Effective mass along ∇z from the ground state's density, in a base-centred orthorhombic lattice with space group Cmc2₁

In the infinite continuum, H = −∇² + (∇²√ρ)/√ρ has ground state √ρ, where

ρ = 1 + 0.6 C₁ + 0.25 C₂ − 0.3 C₃
C₁ = cos x cos y
C₂ = cos x sin y sin z
C₃ = sin 2y cos z

The coordinates are the phases of the reciprocal basis vectors, in which ∇² = ∂x² + 1.5∂y² + 2∂z². For small k along ∇z the lowest band is φ|k|². Bound φ = m/m*, which is also a mean-field condensate's superfluid fraction at this density.

Bounds are rounded outwards (lower ones down, upper ones up). Percentages come from the printed numbers.

For periodic u, the state √ρ exp(iκ(z + u)) has energy κ²J, where J = ⟨ρ|∇(z + u)|²⟩ is a mean over the cell. The best u is exact to order κ², so φ = min J/2. Subdividing the cell proves 0.19 ≤ ρ ≤ 1.81, so φ ≥ 0.19. By Cauchy–Schwarz, any conserved current also gives a lower bound. A uniform one gives φ ≥ 1/⟨1/ρ⟩ ≥ 0.84, and straight streamlines (Leggett) the mean of each line's harmonic mean, φ ≥ 0.96. At fixed z, ρ averages to 1, so no u(z) improves on φ ≤ 1.

Any u has a residual r = ∇·ρ∇(z + u), and correcting it would lower J by exactly ⟨r (−∇·ρ∇)⁻¹ r⟩. Replacing ρ there by its extremes puts the minimum between J − R/0.19 and J − R/1.81, where R = ⟨r (−∇²)⁻¹ r⟩. These 15 waves are needed, with −∇²f = tf:

wave | t | mean square
f₁ = cos x sin y cos z | 4.5 | 1/8
f₂ = sin 2y sin z | 8 | 1/4
f₃ = cos x cos y | 2.5 | 1/4
f₄ = cos x sin y sin z | 4.5 | 1/8
f₅ = sin 2y cos z | 8 | 1/4
f₆ = sin 2z | 8 | 1/2
f₇ = cos x cos y cos 2z | 10.5 | 1/8
f₈ = cos 2x sin 2y cos z | 12 | 1/8
f₉ = cos 2x sin 2z | 12 | 1/4
f₁₀ = cos 2y sin 2z | 14 | 1/4
f₁₁ = cos x cos 3y | 14.5 | 1/4
f₁₂ = cos x sin 3y sin z | 16.5 | 1/8
f₁₃ = cos 2x cos 2y sin 2z | 18 | 1/8
f₁₄ = cos x cos 3y cos 2z | 22.5 | 1/8
f₁₅ = cos 4y sin 2z | 32 | 1/4

∇z·∇C₁ = 0, ∇z·∇C₂ = 2 f₁ and ∇z·∇C₃ = −2 f₂. So u = 0 has r = 0.5 f₁ + 0.6 f₂ and R = 0.5²×(1/8)/4.5 + 0.6²×(1/4)/8 ≈ 0.01819, giving 0.952 ≤ φ ≤ 0.995, which gains nothing from below. Next vary u in f₁ and f₂.

−∇·(C₁∇f₁) = (5/4) f₅ + (7/4) f₈
−∇·(C₂∇f₁) = (1/2) f₆ + (3/4) f₉ − (7/8) f₁₀ − (9/8) f₁₃
−∇·(C₃∇f₁) = −(1/8) f₃ + (7/8) f₇ − (11/8) f₁₁ − (19/8) f₁₄
−∇·(C₁∇f₂) = (5/2) f₄ + (11/2) f₁₂
−∇·(C₂∇f₂) = (3/4) f₃ − (7/4) f₇ − (9/4) f₁₁ + (13/4) f₁₄
−∇·(C₃∇f₂) = f₆ − 4 f₁₅

With coefficients c₁ and c₂, J = 2 − 0.125 c₁ − 0.3 c₂ + 0.5625 c₁² + 2 c₂². Near its minimum, u = 0.11 f₁ + 0.07 f₂ has J ≈ 1.98186 and
r = 0.005 f₁ + 0.04 f₂ − 0.01725 f₃ − 0.105 f₄ − 0.0825 f₅ + 0.00725 f₆ + 0.0595 f₇ − 0.1155 f₈ − 0.020625 f₉ + 0.0240625 f₁₀ − 0.006 f₁₁ − 0.231 f₁₂ + 0.0309375 f₁₃ − 0.13525 f₁₄ − 0.084 f₁₅.
Then R ≈ 0.001371 (its largest parts being 29% from f₁₂, 22% from f₄ and 16% from f₅), so 0.9873 ≤ φ ≤ 0.9906. The best u has the symmetry of ∇z·∇ρ, and all such waves up to a cutoff give:

symmetrized waves in u | J/2 ≤ | φ ≥ | φ ≤ | width/(1 − φ) | time
9 with t ≤ 8 | 0.9906 | 0.9881 | 0.9904 | 23% | 1 ms
21 with t ≤ 14 | 0.9905 | 0.9884 | 0.9903 | 19% | 4 ms
50 with t ≤ 28 | 0.99008 | 0.98972 | 0.99004 | 3.2% | 8 ms
112 with t ≤ 46.5 | 0.989989 | 0.989962 | 0.989986 | 0.24% | 2 ms
250 with t ≤ 82.5 | 0.9899820 | 0.9899786 | 0.9899817 | 0.031% | 19 ms
498 with t ≤ 132.5 | 0.98998110 | 0.98998081 | 0.98998107 | 0.0026% | 49 ms

So 1.01012032 ≤ m*/m ≤ 1.01012060. Second order in ρ − 1 gives 1 − 0.01819/2, which is provably too high, by about 9.2% of 1 − φ. Along ∇x, φ lies in [0.9599, 0.9600], so that direction is heavier. Along ∇y, φ lies in [0.9180, 0.9181], so that direction is heavier.

Changing the modulation gives:

ρ | second order | certified φ
1 + 0.3 C₁ + 0.125 C₂ − 0.15 C₃ | 0.9977 | [0.9976, 0.9977]
1 + 0.25 C₂ − 0.3 C₃ | 0.9909 | [0.9907, 0.9908]
1 + 0.6 C₁ − 0.3 C₃ | 0.9944 | [0.9938, 0.9939]
1 + 0.6 C₁ + 0.25 C₂ | 0.9965 | [0.9962, 0.9963]